Bounds on the spin states of ions of spin 1/2 and 1 joined by two ligands at 100°

The cluster has seven orbitals and 11 electrons, with model parameters in eV:
- ion A: orbital d₁ at ε = −2; U = 6
- ligands L and M: orbitals x and y at ε = −6; U = 3, J = 0.6
- ion B: orbitals d₁ and d₂ at ε = −6; U = 6, J = 1
Each atom has Σ εᵢnᵢ + U Σ nᵢ↑nᵢ↓, plus Kanamori's (U − 5J/2)nᵢnⱼ − 2J Sᵢ·Sⱼ + J(c†ᵢ↑c†ᵢ↓cⱼ↓cⱼ↑ + h.c.) for each pair of its orbitals. The hopping −t Σσ (c†ᵢσ cⱼσ + h.c.) has t = 0.46 for A(d₁)–L(x) and A(d₁)–M(x); t = −0.46 for B(d₁)–L(x) and B(d₁)–M(x); t = 0.39 for A(d₁)–L(y), B(d₁)–L(y), A(d₁)–M(y) and B(d₁)–M(y).

E(S) is this finite model's lowest energy with total spin S, measured from −35 eV, the rounded minimum without hopping. Which spin is lowest, and how much of the Hilbert space does a proof need?

Bounds are rounded outwards (lower ones down, upper ones up, after a tiny safety margin that can shift even round values). Differences and percentages come from the printed numbers.

Write n(s) for an atom with n electrons and spin s. The atomic multiplets used below are
- A: 0(0) at 0; 1(1/2) at −2; 2(0) at 2
- L and M: 2(1) at −10.8; 2(0) at −9.6 and −8.4; 3(1/2) at −12; 4(0) at −12
- B: 1(1/2) at −6; 2(1) at −9; 2(0) at −7; 3(1/2) at −5

Sort the states of spin S into classes by the multiplet on each atom, merging classes that differ by a symmetry of the bond pattern. If a state's parts have lengths xₖ, then ⟨H⟩ ≥ Σ fₖxₖ² − 2Σ τₖₗxₖxₗ, where fₖ is class k's atomic energy and τₖₗ, for l < k, is the norm of the hopping between two classes. So this comparison matrix's lowest eigenvalue bounds E(S) from below. H also conserves the parity of the electron count in each of {A(d₁), L(x), L(y), M(x), M(y), B(d₁)} and B(d₂), so each parity sector can have its own matrix, and E(S) is at least the least of their bounds. Numerically a lowest state lies in (even, odd) for S = 1/2 and 3/2. There the matrix has 11 classes for S = 1/2 and five classes for S = 3/2.

class | A L M B | f | τ to earlier rows, S = 1/2 | τ to earlier rows, S = 3/2 | x² at the bound, S = 1/2 | true weight
1 | 1(1/2) 4(0) 4(0) 2(1) | 0 | – | – | 0.890 | 0.922
2 | 1(1/2) 4(0) 4(0) 2(0) | 2 | – | no such state | 0.008 | <10⁻⁵
3 | 1(1/2) 4(0) 3(1/2) 3(1/2) | 4 | 0.853 to 1, 0.853 to 2 | 0.853 to 1 | 0.053 | 0.039
4 | 2(0) 4(0) 3(1/2) 2(1) | 4 | 0.853 to 1 | 0.853 to 1 | 0.042 | 0.038
5 | 0(0) 4(0) 4(0) 3(1/2) | 6 | 1.21 to 3 | no such state | 0.002 | 0.00003
6 | 2(0) 4(0) 3(1/2) 2(0) | 6 | 0.853 to 2 | no such state | 0.0006 | <10⁻⁵
7 | 2(0) 4(0) 4(0) 1(1/2) | 7 | 1.04 to 4, 0.603 to 6 | no such state | 0.001 | 0.00002
8 | 2(0) 3(1/2) 3(1/2) 3(1/2) | 8 | 0.853 to 3, 0.739 to 4, 0.739 to 6 | 0.853 to 3, 0.853 to 4 | 0.002 | 0.0008
9 | 2(0) 4(0) 2(1) 3(1/2) | 9.2 | 0.603 to 3, 0.302 to 4, 0.522 to 6 | 0.603 to 3, 0.603 to 4 | 0.0005 | 0.0001
10 | 2(0) 4(0) 2(0) 3(1/2) | 10.4 | 0.603 to 3, 0.522 to 4, 0.302 to 6 | no such state | 0.0005 | 0.0004
11 | 2(0) 4(0) 2(0) 3(1/2) | 11.6 | 0.603 to 3, 0.522 to 4, 0.302 to 6 | no such state | 0.0004 | <10⁻⁵

With their entries unrounded, the matrices' lowest eigenvalues are at least −0.39317 and −0.35447. Next, keep all states below a cut in f. Alone they give an upper bound. Keeping their coupling to the rest, whose own block is replaced by floors from its comparison matrix, gives a lower bound. For S = 1/2 the cuts keep 1, 3, 24, 60 and 92 of 112 states. The last row is a verified diagonalization, and the others took 0.2 s in all.

method | E(1/2) | E(3/2)
classes by charge alone | ≥ −0.55787 | ≥ −0.35853
classes by multiplet | ≥ −0.41401 | ≥ −0.35853
classes by multiplet and parity | ≥ −0.39317 | ≥ −0.35447
cut at 1 eV | [−0.394, 0.001] | [−0.355, 0.001]
cut at 3 eV | [−0.394, 0.001] | [−0.355, 0.001]
cut at 6 eV | [−0.34827, −0.33555] | [−0.34736, −0.33555]
cut at 10 eV | [−0.34771, −0.34376] | [−0.34736, −0.34735]
cut at 16 eV | [−0.34771, −0.34770] | [−0.34736, −0.34735]
all states | [−0.347709, −0.347708] | [−0.347354, −0.347353]

For S = 1/2 the multiplet bound in the sector shown misses the last row's upper end by 0.045462 eV, or 13% of |E(1/2)|, which measures the gain from hopping. Making the true state's couplings between classes all negative changes nothing, so the slack comes from its parts not attaining the norms and floors. The ground state is a doublet, and the quartet is 0.354 to 0.356 meV higher. Given its upper bound, the rows down to the cut at 6 eV already exclude the other spin shown.

With every hopping scaled, the bound by multiplet and parity and a numerical eigenvector give these brackets.

factor | E(1/2) | E(3/2) | width/|E(1/2)|
0.25 | [−0.02286, −0.02266] | [−0.02270, −0.02266] | 0.88%
0.5 | [−0.0929, −0.0898] | [−0.09035, −0.08982] | 3.5%
1.5 | [−0.950, −0.745] | [−0.773, −0.743] | 28%
2 | [−1.767, −1.251] | [−1.318, −1.246] | 41%